Choosing moments to bound the energy of a seven-site cluster with 16 bonds in the Hubbard model

The seven sites have one orbital each, and the 16 bonds are 1–2–…–7, 1–3, 1–6, 1–7, 2–6, 2–7, 3–5, 3–7, 4–6, 4–7 and 5–7. The Hamiltonian is H = −t Σ hᵢⱼ + U Σ nᵢ↑nᵢ↓, where hᵢⱼ = Σσ (c†ᵢσ cⱼσ + h.c.) hops along a bond. Here t = 1 and U = 4, so energies are in units of t.

E₀ is the lowest energy of this finite lattice model with five electrons. Which of 11 families of constraints raise a lower bound on it most?

Bounds are rounded outwards (lower ones down, upper ones up), and in the table of candidates, shares between 1.5% and 2% are rounded down. Unless stated otherwise, gaps and percentages come from the printed numbers.

The one-electron levels are −4.654, −1, 0, 1 (twice), 1.252 and 2.402, so five free electrons leave an open shell, with one in the orbital at 0, at a total of −11.31. With the interaction, the best determinant found gives E₀ ≤ −8.26372, and a Lanczos vector of spin 1/2 over 735 determinants gives E₀ ≤ −9.07032. Their difference, 0.80660, serves as the correlation energy.

A ground state chosen with total Sᶻ = ½ makes the matrix ⟨A†B⟩ positive semidefinite for A, B in any list of operators, and has ⟨A†(Σnᵢ − 5)⟩ = ⟨A†(Sᶻ − ½)⟩ = 0, so the least ⟨H⟩ under these conditions is a lower bound. The first list has 1, cᵢσ, nᵢ, nᵢ↑nᵢ↓, cᵢ↑cᵢ↓, the spins Sᵢ and their adjoints. Operators that lead to an impossible sector are set to annihilate the state. Averaging over the 16 permutations of the sites that preserve H leaves 78 unknown moments, and the bound is −11.30855, which up to rounding is no better than dropping the interaction. No state has the optimal moments found. They make site 1 empty, single and double with probabilities p₀ = 0.264, p₁ = 0.736 and p₂ = 0.000, for which Cauchy–Schwarz limits √(⟨h₁₂⟩² + ⟨h₁₃⟩² + ⟨h₁₆⟩² + ⟨h₁₇⟩²) to √(8p₁)(√p₀ + √p₂) = 1.25, yet they have √(1.472² + 0.543² + 0.543² + 0.639²) = 1.78.

At site 1 the equations of motion are
  [c₁↑, H] = −c₂↑ − c₃↑ − c₆↑ − c₇↑ + 4n₁↓c₁↑,
  [n₁↓c₁↑, H] = 4n₁↓c₁↑ − (n₁↓c₂↑ − S⁻₁c₂↓ + c†₂↓c₁↑c₁↓) − (n₁↓c₃↑ − S⁻₁c₃↓ + c†₃↓c₁↑c₁↓) − (n₁↓c₆↑ − S⁻₁c₆↓ + c†₆↓c₁↑c₁↓) − (n₁↓c₇↑ − S⁻₁c₇↓ + c†₇↓c₁↑c₁↓).
They suggest some of these 11 candidates, each taken together with adjoints, spin-rotated images and i ↔ j:
- Hubbard operators: nᵢ↓cᵢ↑ on the 7 sites
- bond hops: c†ᵢσ cⱼσ′ on the 16 bonds
- spin-dressed electrons: Sᶻᵢcⱼ↑ + S⁻ᵢcⱼ↓ on the 16 bonds
- charge-dressed electrons: nᵢcⱼ↑ on the 16 bonds
- pair-dressed holes: c†ⱼ↓cᵢ↑cᵢ↓ on the 16 bonds
- exchange operators: Sᵢ·Sⱼ on the 16 bonds
- assisted hops: Σσ (nᵢ,−σ − ½)c†ᵢσ cⱼσ on the 16 bonds
- distant spin dressings: Sᶻᵢcₖ↑ + S⁻ᵢcₖ↓ on the 5 pairs i, k two bonds apart
- distant pair dressings: c†ₖ↓cᵢ↑cᵢ↓ on the 5 pairs i, k two bonds apart
- two-site density matrices: ρ ⪰ 0 on the 16 bonds
- three-site density matrices: ρ ⪰ 0 on the 31 connected triples

Each round tries every candidate left. The table gives the share of the remaining gap that it closes, and the best is kept. A row ends when its family is kept. We stop after six rounds. Figures for sets whose bounds aren't printed use unrounded values.

candidate | round 1 | round 2 | round 3 | round 4 | round 5 | round 6
Hubbard operators | 84%
bond hops | 74% | 41% | 32% | 17% | 4% | 1.5%
spin-dressed electrons | 0% | 78%
charge-dressed electrons | 20% | 53% | 67%
pair-dressed holes | 54% | 22% | 44% | 57%
exchange operators | 0% | 0% | 0.2% | 0.1% | 0.1% | 0%
assisted hops | 50% | 1% | 24% | 2% | 2% | 3%
distant spin dressings | 0% | 54% | 41% | 39% | 41% | 35%
distant pair dressings | 10% | 23% | 12% | 41% | 50% | 29%
two-site density matrices | 51% | 32% | 33% | 5% | 1% | 0%
three-site density matrices | 63% | 60% | 61% | 45% | 63%

round | added | moments | largest block | seconds for the kept set | E₀ ≥ | gap/correlation energy
1 | Hubbard operators | 108 | 8 | 0.1 | −9.43306 | 45%
2 | spin-dressed electrons | 305 | 13 | 0.3 | −9.15160 | 10%
3 | charge-dressed electrons | 546 | 19 | 0.9 | −9.09739 | 3.4%
4 | pair-dressed holes | 841 | 26 | 1.8 | −9.08208 | 1.5%
5 | three-site density matrices | 1229 | 26 | 4.2 | −9.07469 | 0.54%
6 | distant spin dressings | 1317 | 29 | 4.8 | −9.07315 | 0.35%

The spin-dressed electrons work together with the Hubbard operators: they raise the bound by under 0.001 in round 1, but by 0.28146 in round 2. Once the Hubbard operators are in, the gain from bond hops falls from 1.653 to 0.148. Leaving one family out of the final set multiplies its gap by 20 (Hubbard operators), 5.2 (spin-dressed electrons), 2.3 (charge-dressed electrons), 3.9 (pair-dressed holes), 2.5 (three-site density matrices) and 1.54 (distant spin dressings).

Here are some uncertified moments of the optima found, beside the symmetry-averaged trial state's. Spin correlations are left out where the energy needn't fix them yet.

moment | round 1 | round 2 | round 6 | trial state
⟨n₁⟩ | 0.712 | 0.730 | 0.734 | 0.734
⟨n₃⟩ | 0.826 | 0.797 | 0.791 | 0.790
⟨n₇⟩ | 0.501 | 0.484 | 0.484 | 0.483
⟨n₁↑n₁↓⟩ | 0.040 | 0.054 | 0.058 | 0.059
⟨n₃↑n₃↓⟩ | 0.040 | 0.052 | 0.053 | 0.053
⟨n₇↑n₇↓⟩ | 0.031 | 0.034 | 0.035 | 0.035
⟨h₁₂⟩ | 1.154 | 1.253 | 1.273 | 1.274
⟨h₁₃⟩ | 0.524 | 0.502 | 0.499 | 0.498
⟨h₁₇⟩ | 0.648 | 0.653 | 0.651 | 0.652
⟨h₃₇⟩ | 0.710 | 0.719 | 0.716 | 0.716
⟨S₁·S₂⟩ | – | −0.305 | −0.306 | −0.306
⟨S₁·S₃⟩ | – | −0.040 | −0.032 | −0.032
⟨S₁·S₇⟩ | – | −0.048 | −0.046 | −0.046
⟨S₃·S₇⟩ | – | −0.081 | −0.079 | −0.079

With the multipliers checked in interval arithmetic, the families kept give −9.07315 ≤ E₀ ≤ −9.07032. For other values of U, here is the bracket with the first list and Hubbard operators, and the share of it that one more family closes.

U | −8 | −2 | 1 | 2 | 8 | 16
E₀ ≤ | −21.923 | −13.188 | −10.583 | −9.981 | −7.982 | −7.022
E₀ ≥ | −23.591 | −13.562 | −10.627 | −10.122 | −8.654 | −7.847
bond hops | 5% | 55% | 50% | 44% | 40% | 34%
spin-dressed electrons | 8% | 18% | 71% | 75% | 79% | 78%
charge-dressed electrons | 26% | 59% | 72% | 66% | 37% | 29%
pair-dressed holes | 19% | 45% | 36% | 29% | 18% | 14%
exchange operators | 0% | 0% | 0% | 0% | 0% | 0%
assisted hops | 0% | 0.4% | <0.1% | 0.3% | 3% | 3%
distant spin dressings | 12% | 33% | 53% | 54% | 58% | 63%
distant pair dressings | 17% | 33% | 31% | 27% | 20% | 17%
two-site density matrices | 17% | 48% | 38% | 34% | 38% | 40%
three-site density matrices | 45% | 77% | 65% | 62% | 64% | 70%